4 fermions (2 up, 2 down) with Coulomb and harmonic forces in 2D

In the 2D continuum (ħ = 1), 4 fermions (2 up, 2 down) have H = Σ pᵢ²/2 + Σ (−1/rᵢⱼ + rᵢⱼ²/10), with 6 pairs. Bound the lowest energy E at zero total momentum.

Final and intermediate bounds are rounded outwards (lower ones down, upper ones up), with their coefficients rounded in the safe direction. Gaps come from the printed numbers.

1. Hall and Post's identity. At zero total momentum Σ pᵢ² = Σ (pᵢ − pⱼ)²/4, so H is 1/2 of a sum over pairs of h = −∇² − 2/r + r²/5. Total spin at least 0 makes at least 3·4·2/8 = 3 of the 6 pairs triplets on average, and those are odd in r. Odd levels lie higher, so that least number is the worst case.

2. A Coulomb envelope. Positive powers of r are convex in 1/r, so they lie above their tangents, and −∇² − g/r ≥ −g²/(2ℓ + 1)² at angular momentum ℓ.
Touching at r = 0.2, h ≥ −∇² + 0.024 − 2.0032/r ≥ 0.024 − 2.0032²/1 ≥ −3.989 for even pairs.
Touching at r = 1.4, h ≥ −∇² + 1.176 − 3.0976/r ≥ 1.176 − 3.0976²/9 ≥ 0.109 for odd pairs.
So E ≥ (3/2)(−3.989) + (3/2)·0.109 = −5.82.

3. Local energies. If φu > 0 and Q = r(h − ε)(φu)/φ ≥ 0, then h ≥ ε at that angular momentum, by Barta's inequality. The polynomial u is the series solution of Q = 0, cut off and rounded down.
Even pairs are lowest at ℓ = 0.
ε = −5.1, φ = exp(−2.1r − 0.11r²): Q = −ru″ − (1 − 4.2r − 0.44r²)u′ + (0.1 + 1.13r − 0.924r² + 0.1516r³)u.
Then u = 1 + 0.1r gives Q ≥ 1.56r − 0.767r² + 0.0592r³ + 0.0151r⁴ ≥ r(r − 3.1)²(0.152 + 0.0151r), term by term.
ε = −3.956, φ = exp(−2.1r − 0.11r²): Q = −ru″ − (1 − 4.2r − 0.44r²)u′ + (0.1 − 0.014r − 0.924r² + 0.1516r³)u.
Then u = 1 + 0.1r + 0.104r² gives Q ≥ 0.0026r² + 0.1492r³ − 0.08094r⁴ + 0.01576r⁵ ≥ 0, as 0.08094² ≤ 4·0.1492·0.01576.
Odd pairs are lowest at ℓ = 1.
ε = 0.35, φ = r·exp(−0.94r − 0.11r²): Q = −ru″ − (3 − 1.88r − 0.44r²)u′ + (0.82 − 0.3536r − 0.4136r² + 0.1516r³)u.
Then u = 1 + 0.27r gives Q ≥ 0.01 + 0.375r − 0.391r² + 0.0399r³ + 0.0409r⁴ ≥ r(r − 1.5)²(0.162 + 0.0409r), term by term.
ε = 0.436, φ = r·exp(−0.94r − 0.17r²): Q = −ru″ − (3 − 1.88r − 0.68r²)u′ + (0.82 + 0.0404r − 0.6392r² + 0.0844r³)u.
Then u = 1 + 0.273r + 0.0971r² gives Q ≥ 0.001 + 0.0007r + 0.002187r² + 0.04587r³ − 0.03903r⁴ + 0.008195r⁵ ≥ r²(r − 2.4)²(0.000306 + 0.008195r), term by term.
The first polynomials give E ≥ (3/2)(−5.1) + (3/2)·0.35 = −57/8 ≥ −7.13, and the last E ≥ (3/2)(−3.956) + (3/2)·0.436 = −5.28.

4. A trial state. Fill the unit oscillator's orbitals, labelled by right and left circular quanta: (0,0) (1,0) for both spins. The pair distribution follows from the form factors ⟨a|e^(ik·r)|b⟩, quoted without e^(−x/2), where x = k²/2. Each mode contributes the Laguerre polynomial Lₙ(y) on the diagonal, and the squared modulus (m!/n!)y^(n−m)[Lₘ^(n−m)(y)]² between m < n quanta, with y = x/2. The squared form factors between different orbitals are x/2 for (0,0)(1,0).
The diagonal form factors sum to 4 − x, whose square is 16 − 8x + x².
Exchange removes the sum of all squared moduli, 2 + x²/4 (each spin).
Halving the rest, Σ⟨e^(ik·rᵢⱼ)⟩ = (6 − 4x + x²/4)e^(−x). By Fourier transformation, xʲe^(−x) adds to ⟨rˢ⟩ the Gaussian's value times (−s/2)(1 − s/2)…(j − 1 − s/2).
In Σ⟨1/rᵢⱼ⟩ the powers of x count as 1, 1/2, 3/4 times √(π/2), which gives (6 − 2 + 3/16)·√(π/2) ≥ 5.2482.
In Σ⟨rᵢⱼ²⟩ the powers of x count as 1, −1, 0 times 2, which gives (6 + 4)·2 = 20.
No particle can lose a quantum, so the centre of mass is in its ground state, and the relative motion has the oscillator energy 2 + 3 = 5, half of it kinetic.

5. The upper bound. Stretching that state by t gives ⟨H⟩ ≤ 5/(2t²) − 5.2482/t + 2t². At t = 0.73, E ≤ −1.43.

Result: −5.28 ≤ E ≤ −1.43. Relative to the trial state's kinetic energy, (5/2)/0.73² ≈ 4.69, the gaps are 93.6% (Coulomb envelope), 122% (first polynomial) and 82.1% (last polynomial). The pair's numerical solution, which guided each ε, would give −5.22 (uncertified).

Second case. 4 fermions (2 up, 2 down) have H = Σ pᵢ²/2 + Σ (−1/rᵢⱼ + rᵢⱼ²/2), with 6 pairs.

1. Hall and Post's identity. At zero total momentum Σ pᵢ² = Σ (pᵢ − pⱼ)²/4, so H is 1/2 of a sum over pairs of h = −∇² − 2/r + r². Total spin at least 0 makes at least 3·4·2/8 = 3 of the 6 pairs triplets on average, and those are odd in r.

2. A Coulomb envelope.
Touching at r = 0.2, h ≥ −∇² + 0.12 − 2.016/r ≥ 0.12 − 2.016²/1 ≥ −3.945 for even pairs.
Touching at r = 1, h ≥ −∇² + 3 − 4/r ≥ 3 − 4²/9 ≥ 1.222 for odd pairs.
So E ≥ (3/2)(−3.945) + (3/2)·1.222 ≥ −4.09.

3. Local energies.
Even pairs are lowest at ℓ = 0.
ε = −4.4, φ = exp(−2.1r − 0.25r²): Q = −ru″ − (1 − 4.2r − r²)u′ + (0.1 + 0.99r − 2.1r² + 0.75r³)u.
Then u = 1 + 0.1r gives Q ≥ 1.42r − 1.91r² + 0.54r³ + 0.075r⁴ ≥ r(r − 1.375)²(0.74625 + 0.075r), term by term.
ε = −3.693, φ = exp(−2.4r − 0.25r²): Q = −ru″ − (1 − 4.8r − r²)u′ + (0.4 − 1.067r − 2.4r² + 0.75r³)u.
Then u = 1 + 0.4r + 0.253r² gives Q ≥ 0.001r + 0.1032r² + 0.02604r³ − 0.3072r⁴ + 0.1897r⁵ ≥ r²(r − 1.04)²(0.08737 + 0.1897r), term by term.
Odd pairs are lowest at ℓ = 1.
ε = 1.96, φ = r·exp(−0.7r − 0.4r²): Q = −ru″ − (3 − 1.4r − 1.6r²)u′ + (0.1 + 0.75r − 1.12r² + 0.36r³)u.
Then u = 1 + 0.0333r gives Q ≥ 0.0001 + 0.7999r − 1.042r² + 0.3227r³ + 0.01198r⁴ ≥ r(r − 1.491)²(0.35842 + 0.01198r), term by term.
ε = 2.01, φ = r·exp(−1.2r − 0.4r²): Q = −ru″ − (3 − 2.4r − 1.6r²)u′ + (1.6 − 0.25r − 1.92r² + 0.36r³)u.
Then u = 1 + 0.533r + 0.235r² gives Q ≥ 0.001 + 0.002r + 0.3035r² + 0.02989r³ − 0.2594r⁴ + 0.0846r⁵ ≥ r²(r − 1.985)²(0.076462 + 0.0846r), term by term.
ε = 2.067, φ = r·exp(−1.2r − 0.4r²): Q = −ru″ − (3 − 2.4r − 1.6r²)u′ + (1.6 − 0.307r − 1.92r² + 0.36r³)u.
Then u = 1 + 0.5333r + 0.2282r² + 0.01533r³ gives Q ≥ 0.0001 + 0.0006r + 0.0000869r² + 0.13115r³ − 0.17728r⁴ + 0.052718r⁵ + 0.0055188r⁶ ≥ r³(r − 1.382)²(0.067971 + 0.0055188r), term by term.
The first polynomials give E ≥ (3/2)(−4.4) + (3/2)·1.96 = −3.66, and the last E ≥ (3/2)(−3.693) + (3/2)·2.067 ≥ −2.44.

4. A trial state. As in the last case.

5. The upper bound. Stretching that state by t gives ⟨H⟩ ≤ 5/(2t²) − 5.2482/t + 10t². At t = 0.56, E ≤ 1.74.

Result: −2.44 ≤ E ≤ 1.74. Relative to the trial state's kinetic energy, (5/2)/0.56² ≈ 7.97, the gaps are 73.1% (Coulomb envelope), 67.8% (first polynomial) and 52.4% (last polynomial). The pair's numerical solution would give −2.39 (uncertified).